Five s and d bosons between the U(5), O(6) and SU(3) limits: the lowest L = 2 level

In the interacting boson model of a nucleus, five bosons occupy one s and five d states. With n_d the number of d bosons, d̃_m = (−1)^m d_(−m) and T_k = [d† × d̃] coupled to rank k,
H = 25 n_d − Q·Q + 2 T₃·T₃, Q = d†s + s†d̃ − 0.2 (√7/2) T₂,
in units of the quadrupole strength. Bound E, the lowest energy with angular momentum L = 2.

After allowing for any numerical error, bounds are rounded outwards (lower ones down, upper ones up), and gaps come from the printed numbers. In the pair matrices, diagonal elements are rounded down, and the others away from zero.

Q = 0.8 Q′ + 0.2 Q″ mixes generators of O(6) and SU(3), so Q·Q = 0.8 Q′·Q′ + 0.2 Q″·Q″ − 0.28 T₂·T₂. In the labels σ of O(6) and τ of O(5), Q′·Q′ = σ(σ + 4) − τ(τ + 3), while Q″·Q″ = C/2 − 3L(L + 1)/8 with the SU(3) Casimir C = λ² + μ² + λμ + 3λ + 3μ, and T₂·T₂ = [4n_d(n_d + 5) − 4τ(τ + 3) + L(L + 1)]/14. Also T₃·T₃ = τ(τ + 3)/2 − L(L + 1)/10. So at L = 2, H = f − 0.8 σ(σ + 4) − 0.1 C, with f = 25.4 n_d + 0.08 n_d² + 1.72 τ(τ + 3) − 0.63, and E is at least the sum of the parts' minima. This L allows τ = 1, 2, 4, 5 with n_d = τ, τ + 2, …, and f is least at n_d = 1, τ = 1. With σ ≤ 5 and C ≤ 10·13 (at λ = 10, μ = 0), E ≥ 31.73 − 36 − 13 ≥ −17.27. The first two parts both conserve τ, and together are tridiagonal in n_d, since σ(σ + 4) = 5·9 − P†P with P = d̃·d̃ − s². At τ = 1 the diagonal is (5.33, 59.97, 128.05) and the off-diagonal −0.8·(√168, √72), with no eigenvalue below 3.41. Next, τ = 2 has none below 35.38, τ = 4 none below 114.41 and τ = 5 none below 161.17. So E ≥ 3.41 − 13 ≥ −9.59.

H is also a sum over 10 pairs, once one-body terms are shared among 4 partners. On the pair states (s², d²) of spin 0, (sd, d²) of spin 2 and d² of spin 4, the pair Hamiltonian, rounded so that its lowest eigenvalues can only fall, is [−2.5, −4.4722; −4.4722, 7.625], [3.4325, 0.7484; 0.7484, 16.595] and 13.725, with lowest eigenvalues ≥ −4.1925, 3.39 and 13.725. So E ≥ 10·(−4.1925) ≥ −41.93. Fixing ⟨L·L⟩ = 6 gives −23.76.

Squares of one-body operators can't be negative, so they can be subtracted from H first, as can any multiple of L·L − 6, which vanishes in this sector. The best choice, rounded, is O₁†·O₁ + 1.37 (L·L − 6), with O₁ = −0.3 d†s + 1.8 s†d̃. The pair matrices become [−1.903, −2.0572; −2.0572, 19.157], [−2.053, 0.7484; 0.7484, 19.907] and −2.143, with lowest eigenvalues ≥ −2.1021, −2.0785 and −2.143. So E ≥ 10·(−2.143) ≥ −21.43. Unrounded, the bound is −21.04. Reoptimized, it falls to −23.76 without the squares of rank 2, while any other one kind can be left out to these digits.

The lowest L = 2 states of the three symmetry limits, and diagonalization (25 states), give upper bounds. The relaxations' moments are uncertified.
source | bound on E | ⟨n_d⟩ | ⟨n_d²⟩ | ⟨Q·Q⟩ | ⟨T₃·T₃⟩
U(5) vibrator | ≤ −1.26 | 1.00 | 1.00 | 29.07 | 1.40
O(6) γ-soft rotor | ≤ 11.55 | 2.00 | 5.20 | 41.25 | 1.40
SU(3) rotor | ≤ 45.17 | 3.07 | 10.69 | 38.30 | 3.30
diagonalization | ≤ −4.37 | 1.11 | 1.43 | 34.87 | 1.41
with squares (30 ms) | ≥ −21.04 | 0.40 | 1.72 | 31.79 | 0.44
pairs and L·L (20 ms) | ≥ −23.76 | 0.54 | 2.68 | 37.33 | 0.10
So −9.59 ≤ E ≤ −4.37, with the lower bound from the tridiagonal matrices. Relative to the quadrupole energy 34.87, the gaps are 37% for the separate Casimirs, 15% for the tridiagonal bound, 56% for pairs with ⟨L·L⟩ fixed and 48% with squares. Those last two fix only the mean of L·L, and mixing 3/55 of the true L = 10 level into the L = 0 one meets that at the energy (3/55)·137.25 + (52/55)·(−29.14) ≈ −20.06, which no positivity condition could exclude.

Two lower bounds and the upper bound, for even L up to 8:
L | tridiagonal | with squares | E ≤
0 | −35.59 | −29.21 | −29.14
2 | −9.59 | −21.04 | −4.37
4 | 20.91 | −1.53 | 24.94
6 | 55.65 | 31.97 | 58.46
8 | 94.48 | 78.42 | 95.96
E(2) − E(0) lies between 19.55 and 24.84, and the ratio [E(4) − E(0)]/[E(2) − E(0)] between 2.01 and 2.77, which excludes a harmonic vibrator's 2 and a rigid rotor's 10/3.